Local-energy lower bounds in the ¹Pᵉ sector of charges −1, −1, +5 with masses 1, 1, 3

Particles 1, 2 and 3 have charges −1, −1, +5 and masses 1, 1, 3, and move in continuous space. The first two are identical, with spin ½. With ħ = 1,
H = p₁²/2 + p₂²/2 + p₃²/6 − 5/r₁ − 5/r₂ + 1/r₁₂,
where r₁ and r₂ are measured from particle 3 and p₃ = −p₁ − p₂.
The ¹Pᵉ sector has L = 1, even parity and symmetry in the positions of 1 and 2. It has no s orbitals, so its continuum starts at E∞ = −2.34375, the 2p energy of the pair (1, 3), whose reduced mass is 0.75. Bound the bottom E₁ of its spectrum from below without knowing any higher level, with gaps relative to the binding energy B = E∞ − E₁.

Bounds and the final range are rounded outwards (lower ends down, upper ends up). Gaps come from the printed numbers.

Barta's inequality. Every function of the sector with L_z = 1 is A times a function of r₁, r₂, r₁₂, with wⱼ = xⱼ + iyⱼ and A = w₁z₂ − z₁w₂. Exchange symmetry forces a node on r₁ = r₂. Take φ = N exp(−S) with N = A(r₂² − r₁²), which needn't be normalizable. Writing ψ = φf gives ⟨H⟩ = ∫ |φ|² Σᵢ|∇ᵢf|²/(2mᵢ) + ⟨Hφ/φ⟩, so E₁ is at least the infimum of the local energy Hφ/φ = V + Σᵢ(ΔᵢS − |∇ᵢS|² + 2∇ᵢS·∇ᵢN/N)/(2mᵢ), as the kinetic energy annihilates N. The poles of the potential V cancel if S's slope in each distance is exactly that pair's reduced mass times its attraction, divided by 1 plus the order of N's zero where that pair meets, here 0.75 × 5/2 and −0.5 × 1/3. That gives S₀ = 1.875r₁ + 1.875r₂ − (1/6)r₁₂ and, with θᵢ the angle at particle i,
Hφ/φ = −679/144 + 0.3125 cos θ₁ + 0.3125 cos θ₂ − 1.171875 cos θ₃ + (5 + 1.25 cos θ₃)/(r₁ + r₂),
whose last term is positive and vanishes far out. The rest is least on a straight line, since a stationary triangle would need all three cosines' coefficients to share a strict sign. With particle 1, 2 or 3 in the middle it is −3391/576, −3391/576 or −1681/576, so E₁ ≥ −3391/576. Dropping the repulsion and p₃² gives −325/72, which is better. From above, 142 Hylleraas terms give E₁ ≤ −3.106689, which sets the scale B ≈ 0.7629.

Cubic corrections. Take S = S₀ + P/(ℓ² + r₁² + r₂²) with ℓ = 10, where the cubic P leaves those slopes unchanged wherever two particles meet. Hφ/φ is concave in P, so the best P solves a convex problem. Its terms were dropped one at a time, always the one least missed on a sample of triangles. The table admits them in the reverse order, and gives the best bound so far:
term added | E₁ ≥ | gap/B
(r₁³ + r₂³) | −4.33 | 1.6
(r₁ + r₂)(r₁r₂ − r₁₂²) | −4.16 | 1.4
r₁₂² | −3.762 | 0.86
r₁₂³ | −3.429 | 0.42
(r₁² + r₂²) | −3.386 | 0.37
[r₁r₂(r₁ + r₂ − r₁₂) + r₁₂(r₁² + r₂²)/2] | −3.324 | 0.28
With all the terms, ℓ = 2 gives −3.57, ℓ = 5 gives −3.396 and ℓ = 30 gives −3.738.

Certificates. Clearing denominators turns Hφ/φ − E into a polynomial of degree 12, and its Bernstein coefficients are checked to be nonnegative on boxes of size and shape that cover all triangles, however large. With P's coefficients rounded, which can cost a little,
P = −2.1(r₁³ + r₂³) proves E₁ ≥ −4.33;
P = 4.4r₁₂² − 1.3(r₁³ + r₂³) − 0.065(r₁ + r₂)(r₁r₂ − r₁₂²) proves E₁ ≥ −3.786;
P = −3.42(r₁² + r₂²) + 4.32r₁₂² − 1.46(r₁³ + r₂³) − 0.343r₁₂³ − 0.471(r₁ + r₂)(r₁r₂ − r₁₂²) proves E₁ ≥ −3.387. On a few triangles, the local energy of S₀ compares as follows with that for the last P, whose three parts use the unrounded slopes:
r₁, r₂, r₁₂ | Hφ/φ for S₀ | S's three slopes | V | terms linear in S | quadratic term | Hφ/φ
3, 6, 3 | −5.19 | 1.40, 0.683, 0.124 | −2.17 | 1.78 | −1.87 | −2.26
3, 6, 6 | −4.07 | 1.44, 0.676, 0.286 | −2.33 | 1.66 | −2.13 | −2.80
3, 6, 9 | −2.50 | 1.53, 0.702, 0.321 | −2.389 | 1.418 | −2.354 | −3.325
6, 9, 12 | −3.62 | 1.15, 0.382, 0.410 | −1.31 | 0.39 | −1.56 | −2.48
9, 12, 15 | −4.04 | 0.975, 0.347, 0.433 | −0.91 | 0.20 | −1.27 | −1.98
18, 24, 30 | −4.16 | 1.08, 0.391, 0.353 | −0.45 | 0.09 | −1.35 | −1.71

What holds the cubic bound down at ℓ = 10. The dual optimum (uncertified) is a distribution over the triangles where Hφ/φ is least, here with r₁ ≤ r₂. Each row merges nearby triangles and shows the heaviest:
weight | r₁, r₂, r₁₂
46% | 0.50, 3.04, 2.54 (flat)
31% | 2.87, 2.87, 5.01
10% | 2.0, 8.3, 10.3 (flat)
7% | infinitely large, as 0.24 : 0.94 : 1.00
6% | infinitely large, as ≈ 0 : 1.00 : 1.00 (flat)
< 1% | all others

Higher degrees. Take S = S₀ + P/(ℓ² + r₁² + r₂²)ⁿ, with P of degree 2n + 1 and ℓ from a coarse scan:
n | coefficients | ℓ | E₁ ≥ | gap/B | seconds
1 | 6 | 10 | −3.324 | 0.28 | 0.3
2 | 23 | 9 | −3.1198 | 0.017 | 3
3 | 55 | 5 | −3.10884 | 0.0028 | 10
4 | 106 | 5 | −3.10693 | 3.2e-4 | 50
So −3.10693 ≤ E₁ ≤ −3.106689. The binding energy lies between 0.762939 and 0.763180.